Ground-state bootstrap of two coupled Kerr oscillators with one-photon driving

Bosonic modes a and b have, with no cut-off on the number of quanta,
  H = a†²a² − 4a†a − (a† + a) + b†²b² − 4b†b − (b† + b) + 2(a†b† + ab) + 0.25(a†b + b†a).
Bound its lowest eigenvalue E₀ on both sides.

Bounds, including derived ones, are rounded outwards (lower ones down, upper ones up). Widths and growth factors come from the printed numbers, and keep two significant digits.

Means are taken in a ground state, averaged over (a, b) → (b, a) and complex conjugation, so they are real. The equations of motion are
  [a, H] = 2a†a² − 4a + 2b† + 0.25b − 1
  [b, H] = 2b†b² + 2a† + 0.25a − 4b − 1
Stationarity, ⟨[O, H]⟩ = 0, gives
  O = a: 2⟨a†a²⟩ − 4⟨a⟩ + 2.25⟨b⟩ − 1 = 0
  O = a²: 4⟨a†a³⟩ − 6⟨a²⟩ + 0.5⟨ab⟩ + 4⟨b†a⟩ − 2⟨a⟩ = 0
  O = ab: 2⟨a†a²b⟩ + 2⟨b†ab²⟩ + 0.25⟨a²⟩ + 2⟨a†a⟩ − 8⟨ab⟩ + 0.25⟨b²⟩ + 2⟨b†b⟩ − ⟨a⟩ − ⟨b⟩ + 2 = 0
  O = b: 2⟨b†b²⟩ + 2.25⟨a⟩ − 4⟨b⟩ − 1 = 0
No operator lowers the ground energy, so ⟨O†[H, O]⟩ ≥ 0:
  O = a: −2⟨a†²a²⟩ + 4⟨a†a⟩ − 2⟨ab⟩ − 0.25⟨b†a⟩ + ⟨a⟩ ≥ 0
  O = a†: 2⟨a†²a²⟩ + 2⟨ab⟩ + 0.25⟨b†a⟩ − ⟨a⟩ − 4 ≥ 0
  O = a†a: −2⟨ab⟩ − 0.25⟨b†a⟩ + ⟨a⟩ ≥ 0
  O = a†b: 2⟨a†²b†a²b⟩ − 2⟨a†b†²ab²⟩ − 2⟨a†a²b⟩ − 0.25⟨a†b†a²⟩ + 4⟨a†b†ab⟩ + 2⟨b†ab²⟩ + 0.25⟨b†²ab⟩ − 2⟨b†²b²⟩ + ⟨a†ab⟩ − ⟨b†ab⟩ − 4⟨ab⟩ − 0.25⟨b†a⟩ + ⟨b⟩ ≥ 0

By themselves, squares O†O with O above degree 2 add nothing, since their leading terms can't cancel. They count in the rows that impose both ⟨O†O⟩ ≥ 0 and ⟨O†[H, O]⟩ ≥ 0. The table has the least and greatest ⟨H⟩ that the constraints allow, for all O up to a degree, from exactly checked semidefinite duals. The width between them is relative to 3.87, the best upper bound's gain over the best coherent state, whose energy is about −19.649.

constraints | free moments | lower | upper | width | seconds
squares only | 21 | −23.71 | none | — | 0.02
both, degree 2 | 29 | −23.70 | −10.70 | 3.4 | 0.08
both, degree 3 | 66 | −23.553 | −22.21 | 0.35 | 0.5
both, degree 4 | 123 | −23.51828 | −23.37 | 0.038 | 4
both, degree 5 | 204 | −23.51802609 | −23.453 | 0.017 | 37

A trial state with 30 oscillator states a mode gives E₀ ≤ −23.51802607. With constraints left out at degree 4, each bound's distance from the opposite end of the best interval, [−23.51802609, −23.51802607], grows by the factor in brackets:

restriction | lower | upper
O above degree 2 only annihilates | −23.64 (×480) | −15.15 (×57)
O above degree 2 has at most one creation operator | −23.554 (×140) | −21.49 (×14)
no O above degree 2 mixes modes | −23.555 (×150) | −17.21 (×43)
⟨O†[H, O]⟩ ≥ 0 only to degree 3, stationarity kept | −23.51847 (×1.7) | −23.30 (×1.5)
⟨O†O⟩ only to degree 3 | −23.5256 (×30) | −23.21 (×2.1)

With ⟨H⟩ at most the trial state's energy, the constraints bound other means, beside uncertified values.

mean of | certified at degree 4 | an optimum with squares only
a†a | [3.43585, 3.43680] | 3.45
a†²a² | [9.4797, 9.4862] | 9.46
a† + a | [0.17187, 0.17262] | 0.18
a†² + a² | [3.580, 3.600] | 3.76
a†b + b†a | [−4.046, −4.022] | −4.22
a†b† + ab | [−6.8212, −6.8192] | −6.80
a†b†ab | [12.5367, 12.5418] | 12.55

The best coherent state, rounded to a = −1.7 and b = 1.8, gives E₀ ≤ −19.640. On the Fock states |2, 2⟩, |2, 4⟩, |3, 3⟩, |4, 4⟩, |5, 5⟩,
  H = [−12, 0, 6, 0, 0; 0, −10, 0.5√3, 0, 0; 6, 0.5√3, −12, 8, 0; 0, 0, 8, −8, 10; 0, 0, 0, 10, 0],
and the vector (−0.59, −0.07, 1, −0.83, 0.37) gives E₀ ≤ −22.1. The ratio ⟨a†²a²⟩/⟨a†a⟩² is in [0.8025, 0.8036], so the number distribution is narrower than Poisson's. The covariance of a†a and b†b is positive, in [0.725, 0.737].